Lower bounds from smaller clusters, for a biexciton with hole masses 1.5 and 1 and electron mass 10 in a plane

Four point charges move in a continuous plane, with H = Σ pᵢ²/2mᵢ + Σᵢ<ⱼ qᵢqⱼ/rᵢⱼ and ħ = 1. Particles 1 to 4 have charges −1, −1, +1, +1 and masses 10, 10, 1.5, 1. E is the bottom of the spectrum, at zero total momentum, with identical particles symmetric in space. Labels such as 13 name groups of particles. Bound E by splitting H.

Bounds are rounded outwards (lower ones down, upper ones up). Gaps, and percentages of them, come from the printed numbers.

If H is split into pieces, E is at least the sum of their ground energies. An attraction −g/r with kinetic energy νk²/2, where the momentum k is conjugate to the separation, has the ground energy −2g²/ν. An isolated pair has ν = 1/mᵢ + 1/mⱼ:
attracting pairs | g | ν | energy alone
13, 23 | 1 | 23/30 | −60/23
14, 24 | 1 | 1.1 | −20/11

Drop the repulsions (12, 34) and divide each particle's kinetic energy equally among its attractions. Rounded down, the pairs get ν₁₃ = ν₂₃ = 0.3833; ν₁₄ = ν₂₄ = 0.55, so E ≥ −2[2 × 1/0.3833 + 2 × 1/0.55] ≥ −17.709. Better, particle 1 gives all to 13; 2 gives all to 23; 3 gives 0.5 to 13 and 0.5 to 23; 4 gives 0.5 to 14 and 0.5 to 24. Then ν₁₃ = ν₂₃ = 13/30; ν₁₄ = ν₂₄ = 0.5, and E ≥ −2[2 × 1/(13/30) + 2 × 1/0.5] ≥ −17.231.

At zero total momentum p₁ can be eliminated, and any combination Σcₙpₙ with cⱼ − cᵢ = 1 (and c₁ = 0) is conjugate to the separation of i and j. A semidefinite program picks
k₁₃ = 0.35p₂ + p₃ + 0.21p₄, ν₁₃ = 0.525
k₁₄ = 0.22p₂ + 0.13p₃ + p₄, ν₁₄ = 0.661
k₂₃ = −0.35p₂ + 0.65p₃ − 0.15p₄, ν₂₃ = 0.525
k₂₄ = −0.22p₂ − 0.09p₃ + 0.78p₄, ν₂₄ = 0.661
To three decimals, Σνk² is 0.193p₂² + 0.763p₃² + 1.098p₄² + 0.193p₂·p₃ + 0.196p₂·p₄ + 0.197p₃·p₄, and twice the kinetic energy is 0.2p₂² + 0.767p₃² + 1.1p₄² + 0.2p₂·p₃ + 0.2p₂·p₄ + 0.2p₃·p₄. Unrounded, the latter minus the former is positive semidefinite. So E ≥ −2[2 × 1/0.525 + 2 × 1/0.661] ≥ −13.671.

A triple can also keep part of a repulsion. Each takes a positive part of the kinetic form, which fixes its three ν (rounded here, with their shares of the isolated values; the rest of each is spent in triples that lack that pair). Its energy is at least inf (hφ)/φ for its Hamiltonian h and any φ > 0 (Barta). Here log φ is a polynomial of 255 terms in compactified distances, and Bernstein expansions verify the infimum. With optimized shares:
134 (and likewise 234): potential −0.36/r₁₃ − 0.46/r₁₄ + 0.5/r₃₄, with ν₁₃ = 0.2117 (28%), ν₁₄ = 0.3317 (30%), ν₃₄ = 0.1752 (11%). Its pair 14 alone would have −1.276, and the triple is above −1.2969.
123: potential −0.64/r₁₃ − 0.64/r₂₃ + 0.64/r₁₂, with ν₁₃ = 0.5009 (65%), ν₂₃ = 0.5009 (65%), ν₁₂ = 0.0275 (14%). Its pair 13 alone would have −1.635, and the triple is above −2.1079.
124: potential −0.54/r₁₄ − 0.54/r₂₄ + 0.36/r₁₂, with ν₁₄ = 0.6338 (58%), ν₂₄ = 0.6338 (58%), ν₁₂ = 0.0167 (8.4%). Its pair 14 alone would have −0.9202, and the triple is above −1.5281.
So E ≥ −2 × 1.2969 − 2.1079 − 1.5281 ≥ −6.230.

From above, 200 correlated Gaussians give E ≤ −5.101, in ball arithmetic. Relative to that energy:
pieces | E ≥ | gap | seconds
pairs, equal shares | −17.709 | 247% | –
pairs, tuned shares | −17.231 | 238% | –
pairs, mixed momenta | −13.671 | 168% | 0.02
triples | −6.230 | 22% | 110
Thus −6.230 ≤ E ≤ −5.101, from the row for triples. Triples close 87% of the gap that pairs leave.

The rest is uncertified. The triples' own trial energies add up to −6.171, so up to about 5.2% of their gap comes from bounding them, and the rest from the splitting. With the repulsions dropped, the best triples would give about −12.7. In the Gaussian state the repulsion is 2.22 (12) and 2.05 (34), or 50% of the pairs' gap of 8.570. Each triple's mean in that state exceeds its bound. The last column is the loss, relative to |E|, of the best splitting without that triple and its copies.
triple | mean | excess, over all copies | loss without it
134 (×2) | −0.8880 | 0.8178 | 33%
123 | −1.9666 | 0.1413 | 34%
124 | −1.3590 | 0.1691 | 12%

The relaxations' optimal ⟨1/r⟩, beside the Gaussian state's:
pairs | coupling | pairs' optimum | triples' optimum | Gaussians
12 | +1 | dropped | 2.1 | 2.22
13, 23 | −1 | 7.62 | 4.3 | 4.13
14, 24 | −1 | 6.05 | 3.5 | 3.10
34 | +1 | dropped | 1.2 | 2.05